A random-field ferromagnet on the honeycomb lattice, repeating every 32 sites

The infinite honeycomb lattice consists of the integer points (x, y) with x − y not divisible by 3, with metric R² = x² + xy + y². Spins σ = ±1 have H = −Σ J σσ′ − Σ η σ, with bonds on the pairs at R² = 1. The couplings have periods (4,4) and (−4,8). A cell's sites are a (1,0), b (0,1), c (2,1), d (0,2), e (1,2), f (3,2), g (−1,3), h (1,3), i (2,3), j (4,3), k (−1,4), l (0,4), m (2,4), n (3,4), o (−2,5), p (0,5), q (1,5), r (3,5), s (−2,6), t (−1,6), u (1,6), v (2,6), w (−3,7), x (−1,7), y (0,7), z (2,7), A (−2,8), B (0,8), C (1,8), D (−1,9), F (1,9), G (0,10). Two letters name a bond, which may cross into the next cell. Unless listed, J = 1 and η = 0.

Sample 1: η = −1 on x; η = 1 on s, v; η = −2 on a, d, f, k, o; η = 2 on b, u, F; η = −3 on n, z, A; η = 3 on i.
Sample 2: η = −1 on c; η = 1 on h, w; η = −2 on f, i, u, v; η = 2 on a, g, l, x, C; η = −3 on e, s, t, y; η = 3 on m.
Sample 3: η = −1 on i, B; η = 1 on f, l, n, q; η = −2 on k, t, u, x; η = 2 on o; η = −3 on b, d, m, p, w, y, F; η = 3 on e, h, j.
Sample 4: η = 1 on y; η = −2 on d, g, q; η = 2 on e, i; η = −3 on b, u; η = 3 on l, n, v.

Bound each sample's ground-state energy per cell, E₀, over all configurations of the infinite lattice.

Per cell, E = −S + 2W, where S is the sum of the strengths |J| and |η|, and W is that sum over the broken (positive) terms. A path of bonds between opposite fields, written [a…b], must break a bond or an end's field. If such paths are weighted so that those through each term add to at most its strength, their total weight is at most W. Those tried here repeat no letter and have at most 6 terms.

Sample 1 has S = 79. Its shortest candidates have 3 terms ([ab], [bd], [fi], [oF], [os], [vz]), and the best weights give W ≥ 6. Breaking ab, bd, fi, os, oF, vz in every cell would pay for these, but gives [aws] no break. Allowing up to 4, 5 terms (18, 36 candidates) gives 10, 11.
The certificate puts weight 1 on [ab], [bd], [fi], [os], [oF], [vz], [fGF], [imn], [uyx], [ihlk], [nrvu]. So E₀ ≥ −79 + 2·11 = −57.
Setting σ = +1 only on i breaks fi, hi, im, b, s, u, v, F (a single letter is a field), so W = 11 and E₀ = −57. The shortest paths proved 55% of W.

Sample 2 has S = 84. Its shortest candidates have 3 terms ([eh], [hi], [im], [sw], [tx], [xy]), and the best weights give W ≥ 5. Breaking im, sw, tx, xy, h in every cell would pay for these, but gives [aAc] no break. Allowing up to 4, 5 terms (23, 53 candidates) gives 12, 15.
The certificate puts weight 1 on [hi], [im], [sw], [tx], [xy], [aAc], [ehl], [gzv], [lpt], [mqu], [yBC], [abde], [fGFC], [gkos], [mnrv]. So E₀ ≥ −84 + 2·15 = −54.
Setting σ = +1 only on m breaks im, mn, mq, a, g, h, l, w, x, C, so W = 15 and E₀ = −54. The shortest paths proved 33% of W.

Sample 3 has S = 94. Its shortest candidates have 3 terms ([de], [fi], [hi], [jw], [kl], [ko], [lp], [mn], [mq], [oF], [pq], [qu]), and the best weights give W ≥ 8. Breaking de, jw, ko, mn, oF, i, l, q in every cell would pay for these, but gives [brn] no break. Allowing up to 4, 5 terms (33, 69 candidates) gives 12, 13.
The certificate puts weight 1 on [de], [hi], [jw], [ko], [lp], [oF], [qu], [brn], [fim], [hlk], [jGF], [jnm], [ecAx]. So E₀ ≥ −94 + 2·13 = −68.
Setting σ = +1 only on e, h, j, n breaks ce, de, hi, hl, jw, jG, mn, nr, f, l, o, q, so W = 13 and E₀ = −68. The shortest paths proved 62% of W.

Sample 4 has S = 74. Its shortest candidates have 3 terms ([de], [uv], [uy]), and the best weights give W ≥ 3. Breaking de, uv, uy in every cell would pay for these, but gives [brn] no break. Allowing up to 4, 5, 6 terms (14, 24, 49 candidates) gives 8, 8, 9.
The certificate puts weight 1 on [de], [uy], [uv], [brn], [gkl], [gzv], [imq], [lpq], [baAce]. So E₀ ≥ −74 + 2·9 = −56.
Setting σ = −1 only on b, d, g, q, u breaks ab, br, de, gk, gz, mq, pq, uv, uy, so W = 9 and E₀ = −56. The shortest paths proved 33% of W.

All this took 0.2 s, with the cell's paths already listed.